Spectral gap of a quantum graph with twelve vertices and 18 wires

The wires are AB, AL, BC, CE, DF, GH, GI, HK, IJ of length 1; BD, CH, DI, EG, FK of length 2; AI, EF, FJ, JK of length 4. The Hamiltonian is −d²/dx², with ψ continuous and outgoing slopes that add up to zero at each vertex, so λ₁ = 0. Bound the gap λ₂. Does deleting a wire raise it or lower it?

Bounds are rounded outwards (lower ones down, upper ones up). Percentages and ratios come from the printed bounds.

Cutting AL disconnects the graph, so rearrangement compares it only with an interval of the same length 35 (Nicaise): λ₂ ≥ π²/1225 ≥ 0.00805.

From above, take ψ linear on each wire, with A = 7, B = 4, C = 2, D = 0, E = 1, F = −2, G = 0, H = −1, I = 0, J = −3, K = −3, L = 8.

wire | ℓ | ∫ψ′² | ∫ψ | ∫ψ²
AB | 1 | 9 | 11/2 | 31
AI | 4 | 49/4 | 14 | 196/3
AL | 1 | 1 | 15/2 | 169/3
BC | 1 | 4 | 3 | 28/3
BD | 2 | 8 | 4 | 32/3
CE | 1 | 1 | 3/2 | 7/3
CH | 2 | 9/2 | 1 | 2
DF | 1 | 4 | −1 | 4/3
DI | 2 | 0 | 0 | 0
EF | 4 | 9/4 | −2 | 4
EG | 2 | 1/2 | 1 | 2/3
FJ | 4 | 1/4 | −10 | 76/3
FK | 2 | 1/2 | −5 | 38/3
GH | 1 | 1 | −1/2 | 1/3
GI | 1 | 0 | 0 | 0
HK | 1 | 4 | −2 | 13/3
IJ | 1 | 9 | −3/2 | 3
JK | 4 | 0 | −12 | 36
all | 35 | 245/4 | 7/2 | 794/3

With its mean removed, λ₂ ≤ (245/4)/(794/3 − (7/2)²/35) = 3675/15859 ≤ 0.2318.

On all such functions, ∫ψ′² − 0.21∫ψ² has the diagonal (1.83, 2.22, 2.22, 1.65, 1.26, 1.23, 2.22, 2.22, 2.19, 0.87, 1.26, 0.93) and the off-diagonals −1.035 for ℓ = 1, −0.57 for ℓ = 2 and −0.39 for ℓ = 4. Of its pivots 1.83, 1.63, 1.56, 1.37, 0.534, −0.163, 3.89, 3.34, 3.31, 0.853, 1.31, 0.078, one is negative, so these functions' gap exceeds 0.21. The rest of a general ψ vanishes at the vertices, adds its energy without a cross term, and costs at least π²/16. By Cauchy–Schwarz, 1/λ₂ ≤ 1/0.21 + 16/π², so λ₂ ≥ 0.1566. Dividing the wires into equal elements, the same two arguments give:

length | nodes | lower | upper | width/upper | time
1 | 29 | 0.1946 | 0.1986 | 2.0% | 4 ms
1/2 | 64 | 0.19520 | 0.19618 | 0.50% | 6 ms
1/4 | 134 | 0.19533 | 0.19558 | 0.13% | 20 ms
1/8 | 274 | 0.195365 | 0.195426 | 0.031% | 70 ms

On a wire of length ℓ, a solution of energy k² is fixed by its end values, which allows an exact count. The number of levels below k² is Σ⌊kℓ/π⌋ plus the number of negative Gaussian pivots of the vertex matrix with diagonal Σ cot kℓ and off-diagonals −1/sin kℓ.

Here every kℓ is below π, so only the pivots count.

k | pivots, A to L | count
0.44201 | 4.03, 3.69, 3.56, 3.11, 1.11, −1.05, 6.16, 5.39, 6.13, 1.59, 2.70, 4.5×10⁻⁵ | 1
0.44202 | 4.03, 3.69, 3.56, 3.11, 1.11, −1.05, 6.16, 5.39, 6.13, 1.59, 2.70, −8.5×10⁻⁵ | 2

The count alone gives 0.1953728 ≤ λ₂ ≤ 0.1953817, and its lower bound is 24 times the first one.

Deleting a wire removes both a connection and some length. The same count is repeated for each wire that lies on a loop.

deleted | trial ψ at its vertices | new λ₂ ≥ | new λ₂ ≤ | change of midpoint
AI | 7, 0 | 0.19102 | 0.19103 | −2.2%
BD | 4, 0 | 0.15417 | 0.15418 | −21%
AB | 7, 4 | 0.090603 | 0.090604 | −54%
CH | 2, −1 | 0.17147 | 0.17148 | −12%
EF | 1, −2 | 0.18703 | 0.18704 | −4.3%
IJ | 0, −3 | 0.11304 | 0.11305 | −42%
BC | 4, 2 | 0.12730 | 0.12731 | −35%
DF | 0, −2 | 0.14120 | 0.14121 | −28%
HK | −1, −3 | 0.14252 | 0.14253 | −27%
CE | 2, 1 | 0.16681 | 0.16682 | −15%
EG | 1, 0 | 0.18940 | 0.18941 | −3.1%
FJ | −2, −3 | 0.21370 | 0.21371 | +9.4%
FK | −2, −3 | 0.19773 | 0.19774 | +1.2%
GH | 0, −1 | 0.18952 | 0.18953 | −3.0%
DI | 0, 0 | 0.19525 | 0.19526 | −0.06%
GI | 0, 0 | 0.16529 | 0.16530 | −15%
JK | −3, −3 | 0.21600 | 0.21601 | +11%

Among these, the largest rise is 11%, for JK, and the largest fall is 54%, for AB.